A particle in a convex heptagon

The vertices are A(0, 0), B(1, 0), C(4, 1), D(5, 2), E(4, 3), F(1, 3) and G(0, 2). Bound the lowest eigenvalue λ of the continuum −∇² with hard walls.

Bounds are rounded outwards (lower ones down, upper ones up), and mean energies are rounded up. Gaps and errors come from the printed bounds.

Each side has a linear function d that vanishes on it, and a point's distance from it is d/|∇d|.

side | function | length | value at (2, 2) | length/distance
AB | d₁ = y | 1 | 2 | 1/2
BC | d₂ = 3y + 1 − x | √10 | 5 | 2
CD | d₃ = y + 3 − x | √2 | 3 | 2/3
DE | d₄ = 7 − x − y | √2 | 3 | 2/3
EF | d₅ = 3 − y | 3 | 1 | 3
FG | d₆ = x + 2 − y | √2 | 2 | 1
GA | d₇ = x | 2 | 2 | 1

The area is S = 11, the perimeter P = 13.405, and the last column adds up to Q = 8.8333. As d₂ + 2d₅ + d₆ = 9, the inradius is R ≤ 9/(√10 + 2 + √2) ≤ 1.369. With j = 2.4048255… the first zero of J₀, the classical inequalities for convex regions give:

name | inequality | bound
Hersch | λ ≥ (π/2R)² | 1.316
Makai | λ ≥ (πP/4S)² | 0.9160
Faber–Krahn | λ ≥ πj²/S | 1.651
Pólya–Szegő | λ ≤ j²Q/2S | 2.323
Pólya | λ ≤ (πP/2S)² | 3.665

Next, |∇ψ|² = (1/20)(∂xψ − 2∂yψ)² + (5/28)(∂xψ + 2∂yψ)² + (3/35)(3∂xψ − ∂yψ)². The longest chords in these directions are (9/7)×(1, −2) (between F and (16/7, 3/7)), (3/2)×(1, 2) (between B and (5/2, 3)) and (5/4)×(3, −1) (between F and (19/4, 7/4)). On a chord t×v, the squared derivative along v costs at least π²/t², so λ ≥ π²(49/1620 + 5/63 + 48/875) ≥ 1.623.

Barta's bound is the infimum of −∇²φ/φ for a positive φ. With φ = d₁^0.5 d₂^0.5 d₃^0.5 d₄^0.4 d₅^0.7 d₆^0.4 d₇^0.7 that ratio is

0.25/d₁² + 2.5/d₂² + 0.5/d₃² + 0.48/d₄² + 0.21/d₅² + 0.48/d₆² + 0.21/d₇² − 1.5/(d₁d₂) − 0.5/(d₁d₃) + 0.4/(d₁d₄) + 0.7/(d₁d₅) + 0.4/(d₁d₆) − 2/(d₂d₃) + 0.8/(d₂d₄) + 2.1/(d₂d₅) + 1.6/(d₂d₆) + 0.7/(d₂d₇) + 0.7/(d₃d₅) + 0.8/(d₃d₆) + 0.7/(d₃d₇) − 0.56/(d₄d₅) + 0.56/(d₄d₇) − 0.56/(d₅d₆) − 0.56/(d₆d₇).

Exact Bernstein coefficients on 14 triangles show it to be at least 1.4. At (1.8, 1.6), where d = (1.6, 4, 2.8, 3.6, 1.4, 2.2, 1.8), it is 1.406. This bound is below Faber–Krahn's.

Crouzeix–Raviart elements prove λ₂ ≥ 3.63, so Temple's bound is mean − variance/(3.63 − mean). The trial states are d₁d₂d₃d₄d₅d₆d₇ times a polynomial. The mean energy and variance below belong to the polynomial that is best for Temple, and Rayleigh's upper bound has its own.

degree | terms | mean | variance | Temple | Rayleigh | gap/Rayleigh | time
0 | 1 | 2.2271 | 2.723 | 0.286 | 2.2271 | 87% | 5 ms
1 | 3 | 2.231 | 2.718 | 0.288 | 2.197 | 87% | 6 ms
2 | 6 | 2.165 | 2.046 | 0.768 | 2.103 | 63% | 8 ms
4 | 15 | 2.160 | 1.255 | 1.306 | 2.074 | 37% | 10 ms
6 | 28 | 2.152 | 0.874 | 1.560 | 2.067 | 25% | 20 ms
8 | 45 | 2.138 | 0.735 | 1.645 | 2.0645 | 20% | 40 ms

Lehmann–Goerisch with 766 quintic finite-element functions gives 2.062240 ≤ λ ≤ 2.062245. Measured from the latter, Temple's error at degree 8 is about 190 times Rayleigh's. At B, with 161.6°, ψ grows as r^1.11, but these polynomials as r².